A spin-7 Bose gas with collision energies 6, 3, 9, 5, 0, 0, 7, 6: bounds for all particle numbers

N bosons of spin f = 7 share one spatial mode, so each has 15 states. With n_F the number of pairs of total spin F = 0, 2, 4, 6, 8, 10, 12, 14,
H = 6 n₀ + 3 n₂ + 9 n₄ + 5 n₆ + 7 n₁₂ + 6 n₁₄.
Bound the ground-state energy E_N for every N, and the energy per pair e = lim 2E_N/N².

Bounds are rounded outwards (lower ones down, upper ones up), and the certificate's constant and x_F terms down. Gaps and percentages come from the printed numbers, and pair fractions are rounded to sum to 1.

The energy per pair is linear in the fractions x_F of pairs with each F, and any condensate bounds it from above. In one Zeeman state the x_F are squared Clebsch–Gordan coefficients, and the energies are about 6 for |7⟩, 6.481 for |6⟩, 4.185 for |5⟩, 3.492 for |4⟩, 4.230 for |3⟩, 5.093 for |2⟩, 4.613 for |1⟩ and 4.744 for |0⟩. The lowest has x = (0, 0, 0, 0, 825/3059, 396/2185, 286/1449, 364/1035). Among all superpositions of two Zeeman states, the following have the two lowest interior minima. The state √p |7⟩ + √(1 − p) |−1⟩ has at most 6 p² + 4.6131 (1 − p)² + 1.7138 p(1 − p), which is at most 3.028 at p = 0.422. The state √p |5⟩ + √(1 − p) |−4⟩ has at most 4.1852 p² + (3614/1035) (1 − p)² + 5.1928 p(1 − p), which is at most 3.170 at p = 9/25. Varying all 15 amplitudes gives e ≤ 2.957, with x ≈ (0.0008, 0.1382, 0.0001, 0.0714, 0.1226, 0.3281, 0.1463, 0.1925).

For k = 1, …, 14, the rank-k multipole's square, N + 2 Σ R_k(F) n_F with the 6j symbol R_k(F) = 15{7 7 F; 7 7 k}, isn't negative. So G_k = Σ R_k(F) x_F ≥ −1/(N − 1), which tends to 0. Minimizing over the x_F under such conditions bounds e from below. Start from e ≥ 0 at x₈ = 1, and each time impose the violated one that gains most. Only the closest runners-up are named, and bounds come from the unrounded minima.
1. G₂ = (12376 x₀ + 10423 x₂ + 6286 x₄ + 973 x₆ − 3932 x₈ − 6269 x₁₀ − 3302 x₁₂ + 8281 x₁₄)/12376 is −0.318 there. Imposing G₂ ≥ 0 gives e ≥ 0.821, at x₂ ≈ 0.274 and x₈ ≈ 0.726. In its place, G₁ (which was −0.36) would give 0.120, G₅ (which was −0.36) would give no gain and G₈ (which was −0.24) would give no gain.
2. G₁ = (−56 x₀ − 53 x₂ − 46 x₄ − 35 x₆ − 20 x₈ − x₁₀ + 22 x₁₂ + 49 x₁₄)/56 is −0.519 there. Imposing G₁ ≥ 0 gives e ≥ 1.853, at x₂ ≈ 0.019, x₈ ≈ 0.682 and x₁₄ ≈ 0.299. In its place, G₅ (which was −0.34) would give 1.825, G₈ (which was −0.26) would give 1.114 and G₉ (which was −0.047) would give 0.853.
3. G₅ ≈ −x₀ − 0.2982 x₂ + 0.404 x₄ + 0.1767 x₆ − 0.3576 x₈ + 0.0529 x₁₀ + 0.2112 x₁₂ + 0.1291 x₁₄ is −0.211 there. Imposing G₅ ≥ 0 gives e ≥ 1.855, at x₂ ≈ 0.185, x₈ ≈ 0.011, x₁₀ ≈ 0.587 and x₁₄ ≈ 0.217. In its place, G₈ (which was −0.16) would give 1.854.
4. G₆ = (369512 x₀ + 29051 x₂ − 159158 x₄ + 70665 x₆ + 62700 x₈ − 123101 x₁₀ + 147862 x₁₂ + 20449 x₁₄)/369512 is −0.167 there. Imposing G₆ ≥ 0 gives e ≥ 2.703, at x₂ ≈ 0.021, x₆ ≈ 0.207, x₈ ≈ 0.223, x₁₀ ≈ 0.282 and x₁₄ ≈ 0.267. In its place, G₇ (which was −0.075) would give 2.374.
5. G₇ = (−8398 x₀ + 1121 x₂ + 2297 x₄ − 3027 x₆ + 2193 x₈ − 1531 x₁₀ + 2977 x₁₂ + 169 x₁₄)/8398 is −0.060 there. Imposing G₇ ≥ 0 gives e ≥ 2.812, at x₆ ≈ 0.092, x₈ ≈ 0.238, x₁₀ ≈ 0.286, x₁₂ ≈ 0.047 and x₁₄ ≈ 0.337.
All 14 now hold. As Σ x_F = 1,
6 x₀ + 3 x₂ + 9 x₄ + 5 x₆ + 7 x₁₂ + 6 x₁₄ ≥ 2.8127 + 2.409 G₂ + 9.646 G₅ + 5.237 G₆ + 1.966 G₇ + 7.1533 x₀ + 0.361 x₂ + 2.7846 x₄,
so for every N, 2.8127 N(N − 1) − 19.258 N ≤ 2E_N ≤ 2.957 N(N − 1). This certificate is rounded.

Unrounded, the best condensate has, for k ≤ 8, G₁ ≈ 0, G₂ ≈ 0.0075, G₃ ≈ 0, G₄ ≈ 0.19, G₅ ≈ 0, G₆ ≈ 0.0059, G₇ ≈ 0.020, G₈ ≈ 0.041. With its energy rounded up to 2.957, the excess of 0.1443 over 2.8127 comes from the certificate's terms (multiplier times value in the unrounded state), led by 0.361·0.138 for x₂ (34.5%), 1.966·0.0199 for G₇ (27.1%), 5.237·0.00594 for G₆ (21.6%), 2.409·0.00749 for G₂ (12.5%) and 7.1533·0.000764 for x₀ (3.8%).

Any q of the bosons have at least the q-particle ground energy, so that energy per pair also bounds e. It can be taken for the plain H, or after subtracting the best multiples of the G_k.
q | levels | e ≥, plain | e ≥, with G_k | gap | time
2 | 8 | 0.000 | 2.812 | 11% | 2 ms
3 | 32 | 0.904 | 2.812 | 11% | 0.2 s
4 | 126 | 1.349 | 2.812 | 11% | 0.6 s
Gaps are shares of 43/10 − 2.957, the gain over the mean pair energy. So 2.812 ≤ e ≤ 2.957. With the energy capped at that upper bound, the linear program proves that the optimal condensate has x₀ ≤ 0.020 and a spin per boson, √(56 G₁), of at most 4.03.

At finite N, the bounds on E_N are:
N | ≥ (same certificate) | ≥ (linear program at this N) | ≤ (diagonalization) | ≤ (condensate)
4 | −21.7 | 0.0 | 8.1 | 17.8
5 | −20.1 | 4.5 | 18.4 | 29.6
6 | −15.6 | 11.0 | 31.1 | 44.4
8 | 1.7 | 29.5 | 63.3 | 82.8